Ground-state bootstrap of three coupled Kerr oscillators

Bosonic modes a, b and c have, with no cut-off on the number of quanta,
  H = a†²a² + a†a + b†²b² + b†b + c†²c² + c†c − 2(a†b + b†a) − 2(b†c + c†b).
Bound its lowest eigenvalue E₀ on both sides.

Bounds, including derived ones, are rounded outwards (lower ones down, upper ones up). Widths and growth factors come from the printed numbers.

H conserves a†a + b†b + c†c. Means are taken in a ground state, averaged over all phase rotations that fix H, (a, c) → (c, a) and complex conjugation, so they are real. The equations of motion are
  [a, H] = 2a†a² + a − 2b
  [b, H] = 2b†b² − 2a + b − 2c
  [c, H] = 2c†c² − 2b + c
Stationarity, ⟨[O, H]⟩ = 0, gives
  O = a†b: −2⟨a†b†a²⟩ + 2⟨b†²ab⟩ − 2⟨a†a⟩ − 2⟨c†a⟩ + 2⟨b†b⟩ = 0
  O = c†b: 2⟨b†c†b²⟩ − 2⟨c†²bc⟩ − 2⟨c†a⟩ + 2⟨b†b⟩ − 2⟨c†c⟩ = 0
No operator lowers the ground energy, so ⟨O†[H, O]⟩ ≥ 0:
  O = a: −2⟨a†²a²⟩ − ⟨a†a⟩ + 2⟨b†a⟩ ≥ 0
  O = a†: 2⟨a†²a²⟩ + 5⟨a†a⟩ − 2⟨b†a⟩ + 1 ≥ 0
  O = b: −2⟨b†²b²⟩ + 2⟨b†a⟩ − ⟨b†b⟩ + 2⟨c†b⟩ ≥ 0
  O = b†: 2⟨b†²b²⟩ − 2⟨b†a⟩ + 5⟨b†b⟩ − 2⟨c†b⟩ + 1 ≥ 0
  O = a†a: 2⟨b†a⟩ ≥ 0
  O = a†b: 2⟨a†²b†a²b⟩ − 2⟨a†b†²ab²⟩ + 2⟨a†b†a²⟩ + 4⟨a†b†ab⟩ + 2⟨a†c†ab⟩ − 2⟨b†²ab⟩ − 2⟨b†²b²⟩ + 2⟨b†a⟩ + 2⟨c†b⟩ ≥ 0

For a short certificate, H equals −3.95 + Σ v†Gv, where the positive pivots of G's Gaussian elimination show that it is a sum of squares:
  v = (c†c, c†b, b†c, b†b, b†a, a†b, a†a, 1), G = [1, −0.416, 0.416, −0.4545, −0.003, 0.003, 0, −0.345; −0.416, 0.365, 0, 0.315, 0, 0.124, 0.003, −0.608; 0.416, 0, 0.544, −0.315, −0.124, 0, −0.003, −0.445; −0.4545, 0.315, −0.315, 1, −0.315, 0.315, −0.4545, −0.538; −0.003, 0, −0.124, −0.315, 0.544, 0, 0.416, −0.445; 0.003, 0.124, 0, 0.315, 0, 0.365, −0.416, −0.608; 0, 0.003, −0.003, −0.4545, 0.416, −0.416, 1, −0.345; −0.345, −0.608, −0.445, −0.538, −0.445, −0.608, −0.345, 3.95], pivots ≈ 1.0, 0.19, 0.21, 0.44, 0.017, 0.078, 0.0047, 0.030
    v†Gv = a†²a² + b†²b² + c†²c² + 0.854a†a − 1.784(a†b + b†a) − 0.124(a†c + c†a) + 0.654b†b − 1.784(b†c + c†b) + 0.854c†c + 3.95
  v = (c, b, a), G = [0.146, −0.216, 0.124; −0.216, 0.346, −0.216; 0.124, −0.216, 0.146], pivots ≈ 0.15, 0.026, 6.2×10⁻⁴
    v†Gv = 0.146a†a − 0.216(a†b + b†a) + 0.124(a†c + c†a) + 0.346b†b − 0.216(b†c + c†b) + 0.146c†c
So E₀ ≥ −3.95.

By themselves, squares O†O with O above degree 2 add nothing, since their leading terms can't cancel. They count in the rows that impose both ⟨O†O⟩ ≥ 0 and ⟨O†[H, O]⟩ ≥ 0. The table has the least and greatest ⟨H⟩ that the constraints allow, for all O up to a degree, from exactly checked semidefinite duals. The width between them is relative to 1.25, the best upper bound's gain over the best coherent state, whose energy is about −2.334.

constraints | free moments | lower | upper | width | seconds
squares only | 17 | −3.74 | none | — | 0.07
both, degree 2 | 32 | −3.72 | −0.95 | 2.2 | 0.1
both, degree 3 | 76 | −3.636 | −3.43 | 0.16 | 1
both, degree 4 | 147 | −3.58386899 | −3.549 | 0.028 | 7
both, degree 5 | 257 | −3.58386899 | −3.58386898 | 8.0×10⁻⁹ | 70

A trial state with 18 oscillator states a mode gives E₀ ≤ −3.58386898. With constraints left out at degree 4, each bound's distance from the opposite end of the best interval, [−3.58386899, −3.58386898], grows by the factor in brackets:

restriction | lower | upper
O above degree 2 only annihilates | −3.70 (×1.2×10⁷) | −1.07 (×72)
O above degree 2 has at most one creation operator | −3.605 (×2.1×10⁶) | −1.72 (×53)
no O above degree 2 mixes modes | −3.655 (×7.1×10⁶) | −1.61 (×57)
⟨O†[H, O]⟩ ≥ 0 only to degree 3, stationarity kept | −3.58386899 (×1.0) | −3.549 (×1.0)
⟨O†O⟩ only to degree 3 | −3.610 (×2.6×10⁶) | −3.538 (×1.3)

With ⟨H⟩ at most the trial state's energy, the constraints bound other means, beside uncertified values.

mean of | certified at degree 4 | an optimum with squares only
a†a | [0.85270, 0.85271] | 0.97
b†b | [1.29459, 1.29460] | 1.44
a†²a² | [0.31926, 0.31927] | 0.45
a†b + b†a | [2.04754, 2.04755] | 2.32
a†b†ab | [0.81069, 0.81070] | 1.16

The best coherent state, rounded to a = 0.9, b = 1.1 and c = 0.9, gives E₀ ≤ −2.313. The ratio ⟨a†²a²⟩/⟨a†a⟩² is in [0.4390, 0.4392], so the number distribution is narrower than Poisson's. The covariance of a†a and b†b is negative, in [−0.29323, −0.29319].